Ground-space overlaps and the gap of a qutrit chain with a matrix-product ground state

On an infinite chain with the states |0⟩, |1⟩, |2⟩, Ω has amplitudes ⋯A(s₁)A(s₂)⋯, where
A(0) = [[3,0,0], [0,2,0], [0,0,−2]]
A(1) = [[0,0,0], [2,0,0], [0,1,0]]
A(2) = [[0,2,0], [0,0,−1], [0,0,0]]
In H = Σhᵢ, each h projects 3 adjacent sites on the kernel of their density matrix in Ω. Bound the bulk gap Δ.

All bounds are rounded outwards (lower ones down, upper ones up). Percentages come from the printed bounds.

The entries of A(s₁)A(s₂)A(s₃) give the 3-site states that occur in Ω:
(1,1): 27|000⟩ + 12|021⟩ + 8|201⟩ + 12|210⟩
(1,2): 18|002⟩ + 12|020⟩ + 8|200⟩ + 8|212⟩ − 2|221⟩
(1,3): −6|022⟩ − 4|202⟩ + 4|220⟩
(2,1): 8|001⟩ + 12|010⟩ + 18|100⟩ + 8|121⟩ − 2|211⟩
(2,2): 8|000⟩ + 8|012⟩ − 2|021⟩ + 12|102⟩ + 8|120⟩ + 2|201⟩ − 2|210⟩
(2,3): −4|002⟩ + 4|020⟩ − 4|122⟩ − 4|200⟩ + |212⟩
(3,1): −4|011⟩ + 4|101⟩ + 6|110⟩
(3,2): 4|001⟩ − 4|010⟩ + 4|100⟩ + 4|112⟩ − |121⟩
(3,3): −8|000⟩ + 2|012⟩ − 2|102⟩ + 2|120⟩
They span 9 of 27 dimensions. Products of length 2 span all 3×3 matrices and 3 sites have exactly 9 zero-energy states. So on any longer stretch those differ only by their end indices, and Ω is the infinite chain's only one.

Lower bounds. Let εₘ be the least nonzero level of m consecutive terms with open ends. Terms more than 2 apart commute, so their products are ≥ 0, and ‖h‖ ≤ 1. Squaring the block and adding its translates, as Knabe did, then gives Δ ≥ (mεₘ − 2²)/(m − 2), which no length below makes positive. A semidefinite program also finds a γ for which H² − γH splits into positive m-term pieces and positive distant products, so Δ ≥ γ.
m | largest matrix | εₘ ≥ | unknowns in the program | γ | seconds
3 | 51 | 0.4138 | 458 | 0.00671 | 0.3
4 | 141 | 0.3035 | 4210 | 0.129 | 21
5 | 393 | 0.2616 | – | not run | 0.4

The transfer map E(X) = ΣA(s)XA(s)ᵀ is [[9,4,0], [4,4,1], [0,1,4]] on X₁₁,X₂₂,X₃₃, [[6,−2], [2,−4]] on X₁₂,X₂₃ (likewise transposed) and −6 on X₁₃ (likewise transposed). From (x + 6)²(x² − 2x − 20)²(x³ − 17x² + 71x − 71) = 0 its top eigenvalue is λ = 11.25, with left eigenvector L = diag(1, 0.5624, 0.07758) and right R = diag(1, 0.5624, 0.07758). The next in modulus is −6, so the correlation length is 1.59.

Inner products of n-site ground states are entries of Eⁿ, here block by block:
E²: [[97,52,4], [52,33,8], [4,8,17]]; [[32,−4], [4,12]]; 36
E³: [[1081,600,68], [600,348,65], [68,65,76]]; [[184,−48], [48,−56]]; −216
They fix δ = ‖G_XY G_YZ − G_XYZ‖, where G projects on the zero-energy states of adjacent stretches X, Y, Z. Following Fannes, Nachtergaele and Werner, cover the chain by blocks XY of m terms, s = |X| = |Z| sites apart. Each is at least εₘ(1 − G), and those projectors add up to an operator with gap at least 1 − 2δ. Averaging over the s placements gives Δ ≥ (s/m)εₘ(1 − 2δ):
3+2+3 sites: δ ≤ 0.597, no bound
3+3+3 sites: δ ≤ 0.399, Δ ≥ (3/4)·0.3035·0.202 ≥ 0.0459
4+3+4 sites: δ ≤ 0.293, Δ ≥ (4/5)·0.2616·0.414 ≥ 0.0866
Nachtergaele's martingale method instead sorts an excitation by the leftmost site Z at which it leaves the ground space. If YZ has n sites and m terms, X is infinite and δ√n < 1, then Δ ≥ εₘ(1 − δ√n)²/m:
∞+4+1 sites: δ ≤ 0.228, δ√5 ≤ 0.51, Δ ≥ 0.4138·0.49²/3 ≥ 0.0331
∞+5+1 sites: δ ≤ 0.145, δ√6 ≤ 0.356, Δ ≥ 0.3035·0.644²/4 ≥ 0.0314
∞+6+1 sites: δ ≤ 0.0844, δ√7 ≤ 0.224, Δ ≥ 0.2616·0.776²/5 ≥ 0.0315

One site has density matrix [[0.692,0,0], [0,0.154,0], [0,0,0.154]]. A single mode Σₓe^(ikx)(Oₓ − ⟨O⟩)Ω is orthogonal to Ω, so Δ is at most its energy f/S, where f and S are the Fourier sums over all x of ⟨O₀†HOₓ⟩ and of the connected Cₓ = ⟨O₀†Oₓ⟩. Cₓ and S come from unrounded values. Leaving out each O that repeats a bound:
O | ⟨O⟩ | C₀, C₁, C₂ | f | k | S | Δ ≤
|0⟩⟨0| | 0.692 | 0.213, 0.0364, 0.00654 | 0.367 + 0.00719 cos k − 0.0640 cos 2k | 0 | 0.304 | 1.03
|0⟩⟨1| | 0 | 0.154, 0.0796, 0.0397 | 0.193 + 0.122 cos k + 0.0125 cos 2k | 0 | 0.471 | 0.696
|1⟩⟨0| | 0 | 0.692, 0.0796, 0.0397 | 1.1409 + 0.00071813 cos k − 0.21304 cos 2k | 0 | 1.0084 | 0.921
|1⟩⟨2| | 0 | 0.154, −0.00756, 0.00403 | 0.27010 + 0.075973 cos k − 0.041124 cos 2k | π | 0.18657 | 0.821
Optimizing a plane wave of one tensor that replaces the A's on 1, 2, 3, 4 sites (18, 54, 162, 486 parameters, 2 s) gives Δ ≤ 0.500, 0.483, 0.460, 0.455 at k = π.

So 0.129 ≤ Δ ≤ 0.455, a width of 72% of the upper bound. Overlapping blocks reach 19% of the upper bound, and the martingale method 7.3%.